Second-order bounds on the dipole moment μ_z of maleic anhydride

Maleic anhydride, C₄H₂O₃, is the planar ring O–C(O)–CH–CH–C(O), numbered 1 to 5 in that order, with O6 on C2 and O7 on C5. The ring atoms lie on a circle in the yz plane, with z pointing from its centre to O1 and numbers increasing from +z towards +y, and outside bonds are radial. Its bonds, and their symmetric copies, are O1–C2 = 1.38, C2–C3 = 1.49, C3–C4 = 1.35, C2–O6 = 1.19 and C–H = 1.09 Å. Ĥ is the Coulomb Hamiltonian of 8 π electrons (42 more are frozen) in 7 orbitals: π₁² π₂² π₃² π₄² of Hartree–Fock (RHF) in cc-pVDZ, and the 3 virtual π combinations closest to the STO-3G space. Its rounded integrals define a finite-basis problem, not the continuum one. Energies are in Eh, with totals counted from E(RHF) = −377.255 Eh. The Fock levels are π₁ −0.701 (45% on O1), π₂ −0.579 (31% each on O6 and O7), π₃ −0.506 (44% on O1), π₄ −0.438 (39% each on C3 and C4), π₅ 0.097 (22% each on C3 and C4), π₆ 0.280 (30% each on C2 and C5) and π₇ 0.330 (27% each on C3 and C4). Percentages are uncertified weights of orbitals on atoms and, below, of vectors in excitations i → a of the RHF determinant (only the largest are listed).

ψ is the lowest of 254 ¹A₁ states (in C₂v), and A is the dipole moment μ_z, Σqz over all charges q, about the centre of nuclear charge (in D). Operators are projected on these states. Enclose ⟨A⟩ in ψ with a width quadratic in the error of the trial states φ: configuration interaction truncated by excitation rank. A sharp floor under the second level may be used. Bounds are rounded outwards. Widths are taken from the printed bounds; other table entries, intermediate steps and diagnostics use unrounded values.

As exceptions, shares of the width and ratios quoted in the text come from the printed numbers. The bound s on the sine of φ's angle to ψ is rounded up.

The one-electron matrix of A has the rounded eigenvalues −4.55, −2.8, −2.76, −0.91, −0.85, 6.02, 6.03, and the frozen electrons add 1.46. Filling the unrounded ones from either end with 4 pairs gives A₋ = −20.6 ≤ A ≤ A₊ = 22.1. The second ¹A₁ level (29% π₂ → π₅), rounded down, is β = 0.301. A verified Cholesky factorization of Ĥ − β plus a rank-one term proves that only ψ lies below it (this step needs the whole matrix, and is not timed below). Let E and a be the means in φ, r = (Ĥ − E)φ, σ = ‖r‖ and f = (A − a)φ. By Temple and Eckart, the sine of φ's angle to ψ is at most s = σ/√(σ² + (β − E)²).

For x ⊥ φ, subtracting [Ĥ, |x⟩⟨φ| − |φ⟩⟨x|] from A leaves ⟨A⟩ unchanged since ψ is an eigenstate (the hypervirial theorem). In φ, the mean becomes a′ = a − 2⟨r, x⟩ and the spread ρ = ‖f − Kx‖, where K is Ĥ − E projected off φ. Splitting ψ along and across φ then puts ⟨A⟩ between a′ ∓ 2sρ + s²(A∓ − a′ ∓ 2σ‖x‖), and solving Kx ≈ f removes the term linear in s.

CISDTQ has E = −0.0776 and σ = 0.01257, so s = 0.01257/√(0.01257² + 0.3786²) ≈ 0.0332. It has a = −4.1194, ‖f‖ = 3.186 and ⟨r, f⟩ = −9.25×10⁻⁵. On f, K has mean 0.52878 and root mean square 0.53500, so the best multiple is x = (0.52878/0.53500²) f = 1.85 f, with ρ = 3.186×√(1 − (0.52878/0.53500)²) ≈ 0.48. With x minimizing ρ among m vectors f, Kf, …:
m | ms | ρ | ‖x‖ | a′ | 2sρ | lower | upper
0 | – | 3.19 | 0 | −4.1194 | 0.211 | −4.35 | −3.87
1 | 2 | 0.485 | 5.89 | −4.1190 | 0.0322 | −4.17 | −4.05
2 | 5 | 0.208 | 6.08 | −4.1176 | 0.0138 | −4.150 | −4.074
4 | 11 | 0.0537 | 6.14 | −4.1183 | 0.00356 | −4.141 | −4.085
8 | 15 | 0.00485 | 6.15 | −4.1182 | 0.000322 | −4.137 | −4.088
16 | 23 | 2.23×10⁻⁵ | 6.15 | −4.1182 | 1.48×10⁻⁶ | −4.137 | −4.089

At m = 8 the bounds are −4.1182 − 0.000322 − 0.00110×(16.48 + 0.15) and −4.1182 + 0.000322 + 0.00110×(26.22 + 0.15). The two terms in ρ are then 1.3% of the width, against 88% at m = 0. The last x is 51% π₄ → π₆, 26% π₂ → π₅ and 6.8% π₃ → π₆, and its largest contributions to a′ − a are 0.00036 (π₂² π₃² π₄² → π₅² π₆² π₇²), 0.00021 (π₂² π₃² π₄ → π₅² π₆ π₇²) and 0.00013 (π₁ π₂² π₃ π₄ → π₅² π₆ π₇²).

Diagonalization gives −4.118, from which these errors are counted. Each row uses the first m within 15% of its best width, and the last column divides its width by 0.382, the distance from RHF's −4.500 to the uncertified true −4.118 (A₋ or A₊ marks a bound no better than that):
φ | dimension | σ | s | error of a | of the last a′ | width at m = 0 | m used | lower | upper | relative width
RHF | 1 | 0.261 | 0.656 | −0.38 | 0.039 | 28 | 1 | −15 | 11 | 68
CISD | 49 | 0.0830 | 0.217 | −0.055 | −0.0040 | 4.9 | 2 | −5.1 | −2.7 | 6.3
CISDT | 130 | 0.0807 | 0.211 | −0.034 | −0.0040 | 4.7 | 2 | −5.1 | −2.7 | 6.3
CISDTQ | 218 | 0.0126 | 0.0332 | −0.0012 | −6.4×10⁻⁵ | 0.48 | 8 | −4.137 | −4.088 | 0.13
CISDTQ5 | 247 | 0.0113 | 0.0300 | −0.00060 | −5.5×10⁻⁵ | 0.43 | 8 | −4.134 | −4.094 | 0.10

From CISD to CISDTQ5, s falls 7.2-fold, the plain width 11-fold and the corrected one 60-fold. The RHF value, −4.5002, is first excluded by CISDTQ, and CISDTQ5 proves that correlation in this space raises ⟨A⟩ by 0.366 to 0.407 D. ⟨A⟩ is negative, as CISD is the first to prove. Of the uncertified shift, 0.382, changes of occupation (chiefly π₂ −0.052, π₄ −0.079, π₅ +0.094, π₆ +0.046 and π₇ +0.045) supply 0.145. The other 0.237 is off-diagonal, A_pq times the density matrix, with its largest terms from π₄–π₆ (2×1.88×0.0403 ≈ 0.15), π₂–π₅ (2×1.27×0.0442 ≈ 0.11) and π₁–π₃ (2×1.77×(−0.0219) ≈ −0.078).